Delsarte–Yudin bounds for 46 quaternionic lines on ℍP² with the image-screened repulsion 1/r − 1/√(r² + 0.16)

N = 46 lines in quaternionic 3-space act as classical particles. Unit vectors x and y have the distance r = √(1 − |⟨x,y⟩|²). The energy E sums 1/r − 1/√(r² + 0.16) over all 1035 pairs, and E₀ is its minimum.

Bounds are rounded outwards (lower ones down, upper ones up). Gaps come from the printed bounds.

Write 1/r − 1/√(r² + 0.16) as f(t), with t = |⟨x,y⟩|². The zonal polynomials of ℍP² are P₁ = (3t − 1)/2, P₂ = (28t² − 21t + 3)/10, P₃ = (30t³ − 36t² + 12t − 1)/5, P₄ = (99t⁴ − 165t³ + 90t² − 18t + 1)/7, … By the addition theorem, each structure factor S_k = 1 + (1/23) Σ_pairs P_k(t) is a sum of squares. For h = Σ c_k P_k,
E = 1058 c₀ − 23 h(1) + Σ_pairs (f − h) + 23 Σ_(k≥1) c_k S_k,
so E₀ ≥ 1058 c₀ − 23 h(1) if h ≤ f and c₁, c₂, … ≥ 0.

Where should h touch f? The uniform moments are ⟨t^j⟩ = 1/3, 1/7, 1/14, 5/126, … If S₁ to S_m vanished, a particle's 45 partners would have Σ t^j = 46⟨t^j⟩ − 1 = 43/3, 39/7, 16/7, 52/63, … up to j = m. Rule m, the Gauss or Radau quadrature for these sums, puts w partners at each root t of a polynomial. As f's derivatives are nonnegative, its Hermite interpolant there is an h ≤ f. Each has c_k ≥ 0, and proves E₀ ≥ 23 Σ w f. The last column is the rule's own 1 + Σ w P_(m+1)(t), which no real configuration can make negative. All entries are calculated from the unrounded t and w.
m | polynomial | t (w) | f(t) | lower bound | S_(m+1)
1 | 135t − 43 | 0.319 (45) | 0.1212 | 125.47 | −2.8
2 | t(301t − 117) | 0 (8.13), 0.389 (36.87) | 0.07152, 0.1404 | 132.41 | −0.72
3 | 868t² − 441t + 33 | 0.091 (13.59), 0.417 (31.41) | 0.08170, 0.1495 | 133.546 | 1.8
At m = 4, the rule has a root outside (0, 1). Rule 3 has S₅ = 1.2, S₆ = 0.51, S₇ = 1.2, S₈ = 1.1, S₉ = 0.95, and nothing negative up to k = 16, so by duality those degrees add nothing.

For an explicit h of degree 3, round the nodes to 0.1, 0.1, 0.4, 0.4 (doubled where h is tangent). Calculated unrounded and shown to 6 decimals, f's divided differences are
order 0: 0.082807, 0.082807, 0.143916, 0.143916
order 1: 0.127453, 0.203697, 0.321172
order 2: 0.254146, 0.391582
order 3: 0.458123
h = 0.082807 + 0.127453(t − 0.1) + 0.254146(t − 0.1)² + 0.458123(t − 0.1)²(t − 0.4)
= 0.07077 + 0.117855t − 0.020728t² + 0.458123t³
= 0.139817 + 0.220914 P₁ + 0.188935 P₂ + 0.076354 P₃.
Here f − h = (t − 0.1)²(t − 0.4)² f⁽⁴⁾(ξ)/24 ≥ 0, h(1) = 0.62602 and E₀ ≥ 133.52.

The best of 1000 numerical descents has, numerically, 14 kinds of site, with t from 0.002 to 0.523. Its verified energy gives 133.546 ≤ E₀ ≤ 133.785. Random positions average 151.71, so the correlation energy (the amount that the upper bound saves) is 17.93. Relative to the correlation energy, the gap is 46% at degree 1, 7.7% at 2 and 1.3% at 3.

Of the remaining gap of 0.239, Σ (f − h) supplies 73.8% (all shares are uncertified, and from unrounded values). Here the trial's pairs are assigned to the relaxed optimum's nearest shell in t:
r | partners, relaxed | partners, trial | share of gap
0.764 | 31.4 | 31.39 | 46.3%
0.953 | 13.6 | 13.61 | 27.5%
The S_k supply 26.2%. Forbidding P_k at degree 3 adds the last column to the relative gap. A 0 means zero within the solvers' tolerance.
k | c_k | relaxed S_k | trial S_k | share of gap | loss
1 | 0.223 | 0 | 1.1×10⁻⁵ | under 0.1% | 264%
2 | 0.194 | 0 | 0.0061 | 11.5% | 45%
3 | 0.0794 | 0 | 0.019 | 14.7% | 6.3%

No slack term can exceed the gap, so a ground state has every r ≥ 0.41 (by interval bounds on the last f − h; the trial's least is 0.691) and S₁ ≤ 0.239/(23c₁) ≤ 0.047.